Classical Heisenberg spins on the body-centred tetragonal lattice, with J₁, J₂, J₃ and J₄

The infinite body-centred tetragonal lattice consists of the integer points (x, y, z) with all three coordinates even or all odd, with metric R² = x² + y² + 3z². Each site has a classical unit vector S in three dimensions, and H = Σ J Sᵢ·Sⱼ, counting each pair once, with couplings labelled by symmetry class.

class | R² | example | pairs per site
1 | 4 | (0,0,0) to (2,0,0) | 2
2 | 5 | (0,0,0) to (1,1,1) | 4
3 | 8 | (0,0,0) to (2,2,0) | 2
4 | 12 | (0,0,0) to (0,0,2) | 1

Bound the ground-state energy per site, E₀, for (J₁, J₂, J₃, J₄) = (6, −4, 1, 2), (6, 5, 1, −2), (8, 4, 5, −3) and (4, 1, 2, 2).

Decimal bounds are rounded outwards (lower ones down, upper ones up). Gaps come from the printed bounds.

The Luttinger–Tisza method relaxes |S| = 1 on every site to ⟨|S|²⟩ = 1 on average. The energy is then a quadratic form in Fourier modes, so E₀ ≥ min λ(k), where λ is Λ = ½ Σ J e^(ik·r), summed over the separations r. Here k·r = ux + vy + wz.
Λ = J₁(cos 2u + cos 2v) + 4J₂ cos u cos v cos w + 2J₃ cos 2u cos 2v + J₄ cos 2w

Symmetric points of the zone give:
k₁ = (0°, 0°, 0°): 2J₁ + 4J₂ + 2J₃ + J₄
k₂ = (90°, 90°, 0°): 2J₃ + J₄ − 2J₁
k₃ = (90°, 0°, 90°): −2J₃ − J₄
k₄ = (0°, 0°, 180°): 2J₁ − 4J₂ + 2J₃ + J₄
k₅ = (90°, 90°, 90°): 2J₃ − 2J₁ − J₄

For (6, −4, 1, 2), in terms of each class's mean C = ⟨Sᵢ·Sⱼ⟩, the energy per site is E = 12C₁ − 16C₂ + 2C₃ + 2C₄ ≥ −32. A squared sum of the spins a, b, c, … of a cluster is never negative, and averaging it over the cluster's symmetry images constrains these means. Brackets give the classes of its pairs. Elaborate squares can do better than simple ones, but are listed only where they match the best bound from λ.
On the tetrahedron a (0,0,0), b (2,0,0), c (1,−1,1), d (1,1,1) [ab, cd in class 1; ac, ad, bc, bd in 2], ⟨|a + b − c − d|²⟩ = 4 + 4C₁ − 8C₂, so L₁ = 1 + C₁ − 2C₂ ≥ 0.
On the square a (0,0,0), b (2,0,0), c (0,2,0), d (2,2,0) [ab, ac, bd, cd in 1; ad, bc in 3], ⟨|a + b + c + d|²⟩ = 4 + 8C₁ + 4C₃, so L₂ = 1 + 2C₁ + C₃ ≥ 0. So E + 12 = 8L₁ + 2L₂ + 2(1 + C₄) ≥ 0.
In floating point, λ = 0, −8, −4, 32, −12 at the symmetric points. The least found is −12, at k₅.
Coplanar spins at azimuth k·r on the site at r, with k = (90°, 90°, 90°), all at polar angle 90° (as whenever none is given), have C = (−1, 0, 1, −1) and E = −12. So E₀ = −12. Relative to the size of the upper bound, the gaps were 167% (bonds) and 0 (squares). The lower bound used only ⟨|S|²⟩ = 1, so it holds for every mode. The uniform mode has eigenvalue 0, so at magnetization M, E ≥ −12 + 12M², and a field h ≥ 24, which adds −hM, saturates the spins.

For (6, 5, 1, −2), E = 12C₁ + 20C₂ + 2C₃ − 2C₄ ≥ −36.
On the sites of L₁, ⟨|a + b + c + d|²⟩ = 4 + 4C₁ + 8C₂, so L₃ = 1 + C₁ + 2C₂ ≥ 0.
On a (0,0,0), b (2,0,0), c (0,2,0), d (2,2,0), e (1,1,1) [ab, ac, bd, cd in 1; ae, be, ce, de in 2; ad, bc in 3], L₄ = ⟨|a + b + c + d + e|²⟩ = 5 + 8C₁ + 8C₂ + 4C₃ ≥ 0. So E + 25/2 = 8L₃ + (1/2)L₄ + 2(1 − C₄) ≥ 0.
Here λ = 32, −12, 0, −8, −8 at the symmetric points. A numerical search suggests the line k = (2q, q, 0). Along it, with t = cos q, λ = 32t⁶ + 40t³ − 16t² − 20t − 4, which is least at t = 1/2. The least found is −25/2, at k = (120°, 60°, 0°).
Coplanar spins with k = (120°, 60°, 0°) have C = (−1/2, −1/4, 1/4, 1) and E = −25/2. So E₀ = −25/2. The gaps were 188% (bonds) and 0 (squares).

For (8, 4, 5, −3), E = 16C₁ + 16C₂ + 10C₃ − 3C₄ ≥ −45. Better, E + 15 = 2L₄ + 2(1 + C₃) + 3(1 − C₄) ≥ 0.
Here λ = 39, −9, −7, 7, −3 at the symmetric points. A numerical search suggests the line k = (q, 0, 0). Along it, with t = cos q, λ = 36t² + 16t − 13, which is least at t = −2/9, where it is −133/9. The least found is −133/9, at k = (102.8°, 0°, 0°). A grid of N steps along each reciprocal period misses at most B(2π/N)²/8, where B sums bounds on Λ's second derivatives in those phases. With B = 86, the grids N = 8, 64, 8192 (refined only where needed, in interval arithmetic) have the least λ = −13.6569, −14.7536, −14.77778, and so prove E₀ ≥ −20.3, −14.858, −14.7778, in 0.1 s.
Coplanar spins with k = (102.8°, 0°, 0°) have C = (0.049084, −0.221548, −0.901833, 1) and E ≤ −14.7777. So −14.7778 ≤ E₀ ≤ −14.7777. The gaps were 205% (bonds), 1.5% (squares) and 0.00068% (Luttinger–Tisza, all from the grid and rounding).

For (4, 1, 2, 2), E = 8C₁ + 4C₂ + 4C₃ + 2C₄ ≥ −18.
On the octahedron a (1,1,−1), b (0,0,0), c (2,0,0), d (0,2,0), e (2,2,0), f (1,1,1) [bc, bd, ce, de in 1; ab, ac, ad, ae, bf, cf, df, ef in 2; be, cd in 3; af in 4], ⟨|2a + b + c + d + e + 2f|²⟩ = 12 + 8C₁ + 32C₂ + 4C₃ + 8C₄, so L₅ = 3 + 2C₁ + 8C₂ + C₃ + 2C₄ ≥ 0. So E + 6 = (7/2)L₂ + (1/2)L₅ + (1 + C₄) ≥ 0.
Here λ = 18, −2, −6, 10, −6 at the symmetric points. The least found is −6, at k₃ and k₅.
Collinear spins with k = (0°, 90°, 90°) have C = (0, 0, −1, −1) and E = −6. So E₀ = −6. The gaps were 200% (bonds) and 0 (squares).